Particular solutions in a notched hexagon

The vertices are A(0, 0), B(5, 1), C(3, 3), D(7, 6), E(5, 7) and F(1, 3), anticlockwise. Enclose the lowest eigenvalues of the continuum −∇² with hard walls.

Bounds are rounded outwards (lower ones down, upper ones up), and the relative error ε is rounded up.

In polar coordinates about a corner, with θ = 0 on the next side and continuous across the polygon, write [ν] = J_ν(1.46r) sin νθ. If ν is a multiple of 180°/angle, this vanishes on both adjacent sides. The sum u of the terms below solves −∇²u = 1.46²u exactly, and is fitted to be small on the walls. Every fit starts from an accurate finite-element estimate of the level.

corner | angle | terms | r, θ at (2, 2) | value there
A | 60.26° | 1.09[2.987] | 2.828, 33.7° | 0.4655
B | 56.31° | −1.73[3.197] | 3.162, 26.6° | −0.7283
C | 278.13° | 0.98[0.647] − 0.52[1.294] + 0.41[1.942] + 0.02[2.589] − 0.09[3.236] − 0.57[3.883] + 0.99[4.530] | 1.414, 188.1° | 0.7325
D | 63.43° | 0.78[2.838] | 6.403, 65.2° | 0.0035
E | 108.43° | −1.14[1.660] − 1.18[3.320] | 5.831, 14.0° | 0.1783
F | 153.43° | 0.48[1.173] + 1[2.346] + 0.98[3.519] + 0.28[4.693] | 1.414, 63.4° | 0.3481

side | u at its midpoint, corner by corner | proved bound on its size along the side
AB | −0.076 − 0.089 − 0.146 + 0.312 = 0.001 | 0.048
BC | −0.038 + 0.147 + 0.323 − 0.457 = −0.025 | 0.055
CD | 0.021 + 0.385 − 0.609 + 0.211 = 0.008 | 0.038
DE | 0.019 − 0.028 + 0.174 − 0.108 = 0.057 | 0.059
EF | −0.172 + 0.039 + 0.059 + 0.035 = −0.039 | 0.068
FA | −0.004 + 0.048 + 0.019 − 0.050 = 0.013 | 0.068

On the disc of radius 1.25 about (2, 2), the angular mean of u is 1.000 J₀(1.46r), whose square integrates to 1.000²π×1.25²(J₀² + J₁²), with J₀ = 0.325 and J₁ = 0.582 at the rim. So ‖u‖ ≥ 1.47. Then ε = (wall maximum)√area/‖u‖ ≤ 0.068√18/1.47 ≤ 0.20, and Moler–Payne puts a level between 1.46²/(1 ± ε), in [1.77, 2.67]. It is λ₁, since finite elements prove λ₂ ≥ 3.62. Longer sums, with the wavenumber refitted, give:

terms | relative error ε | lower | upper | time
24 | 0.021 | 2.079 | 2.169 | 0.5 s
32 | 0.0041 | 2.113 | 2.131 | 0.6 s
40 | 0.0012 | 2.1195 | 2.1247 | 0.7 s
48 | 0.00047 | 2.1211 | 2.1232 | 0.7 s

With one corner left out and all 40 terms placed at the others, ε is useless without C (ν = 0.647), 0.066 without F (ν = 1.173), 0.0011 without D (ν = 2.838), 0.0011 without E (ν = 1.660), 0.00096 without B (ν = 3.197) and 0.00093 without A (ν = 2.987).

Higher levels are enclosed in the same way, and numbered by finite-element bounds on their neighbours.

level | the one before ≤ | the next ≥ | ε, 48 terms | enclosure
2 | 2.13 | 4.46 | 0.00015 | 3.6618 to 3.6630
3 | 3.67 | 4.90 | 0.0014 | 4.549 to 4.562
4 | 4.56 | 5.26 | 0.00041 | 4.9755 to 4.9797